Two strictly correlated electrons in a Gaussian cloud with a dome-shaped core

In continuous three-dimensional space, two electrons have a density ρ that is the sum of a part ∝ (1 − r²/4)³ for r < 2, holding 1, and a part ∝ exp(−r²/25), holding 1. Pairs at distance d repel with w = 1/d. V is the least mean repulsion of any plan, a joint distribution of the two positions with density ρ.

Bounds on the repulsion are rounded outwards (lower ones down, upper ones up). Gaps come from the printed numbers.

The distance is at most r₁ + r₂, with equality on opposite sides of the centre. Its mean is therefore at most ∫rρ ≈ 1·(63/64) + 1·5.642 ≈ 6.626, and as w is falling and convex, V ≥ w(∫rρ) ≥ 0.150. Placing the second electron at −r₁ gives V ≤ ∫ρ/(4r) ≤ 0.365. Convexity also makes it best to match small radii with large ones, since swapping partners brings two distances closer together whenever one pair has both larger radii. With N(r) the mean number within r, the optimal plan has N(r₁) = t and N(r₂) = 2 − t, for t uniform in (0, 1). The two radii meet at r = 1.64.

To bound its energy, cut t into K equal slices. Since w is convex, a pair's mean repulsion in a slice is at least w at its mean distance (Jensen), and at most the chord of w there, drawn across all distances that the positions' ranges allow (w at the least, if they are unbounded). For K = 5, with the chords from unrounded radii:
t | inner radius | outer radius | mean distance | repulsion ≥ | ≤
0 to 0.2 | 0 to 0.667 | 7.62 to ∞ | 0.488 + 9.20 | 0.1032 | 0.1313
0.2 to 0.4 | 0.667 to 0.886 | 6.07 to 7.62 | 0.781 + 6.79 | 0.1320 | 0.1339
0.4 to 0.6 | 0.886 to 1.08 | 4.83 to 6.07 | 0.9821 + 5.443 | 0.1556 | 0.1576
0.6 to 0.8 | 1.08 to 1.28 | 3.54 to 4.83 | 1.178 + 4.209 | 0.1856 | 0.1894
0.8 to 1 | 1.28 to 1.64 | 1.64 to 3.54 | 1.43 + 2.63 | 0.2463 | 0.2671

Averaging over the slices, with the last upper bound standing for V in gap/V:
K | V ≥ | V ≤ | gap/V | time
1 | 0.150 | 0.611 | 278% | <0.01 s
2 | 0.160 | 0.219 | 36% | <0.01 s
5 | 0.16454 | 0.17586 | 6.8% | <0.01 s
20 | 0.16582 | 0.16691 | 0.66% | 0.02 s
100 | 0.165914 | 0.166012 | 0.059% | 0.1 s
500 | 0.1659208 | 0.1659321 | 0.0068% | 0.6 s

The dual certificate is the Kantorovich potential u, with u′(r) = w′(r + f), where f is the partner's radius, and u(∞) = 0. Then u(r₁) + u(r₂) − w(d) is greatest on the plan, where it equals 0.397, so V = ∫ρu − 0.397. Uncertified values:
r | N(r) | f | w(r + f) | u(r) | u(f)
0.23 | 0.010 | 11.9 | 0.082 | 0.396 | 0.083
0.4 | 0.049 | 9.91 | 0.097 | 0.394 | 0.100
0.6 | 0.152 | 8.134 | 0.114 | 0.392 | 0.119
0.78 | 0.297 | 6.79 | 0.132 | 0.389 | 0.139
0.93 | 0.445 | 5.78 | 0.149 | 0.386 | 0.159
1.1 | 0.623 | 4.69 | 0.173 | 0.382 | 0.187
1.2 | 0.723 | 4.07 | 0.190 | 0.379 | 0.208
1.4 | 0.888 | 2.82 | 0.237 | 0.370 | 0.264
2.1 | 1.050 | 1.51 | 0.277 | 0.311 | 0.363
4.2 | 1.297 | 1.18 | 0.186 | 0.203 | 0.379
6.1 | 1.605 | 0.881 | 0.143 | 0.153 | 0.387
8.2 | 1.854 | 0.592 | 0.114 | 0.118 | 0.392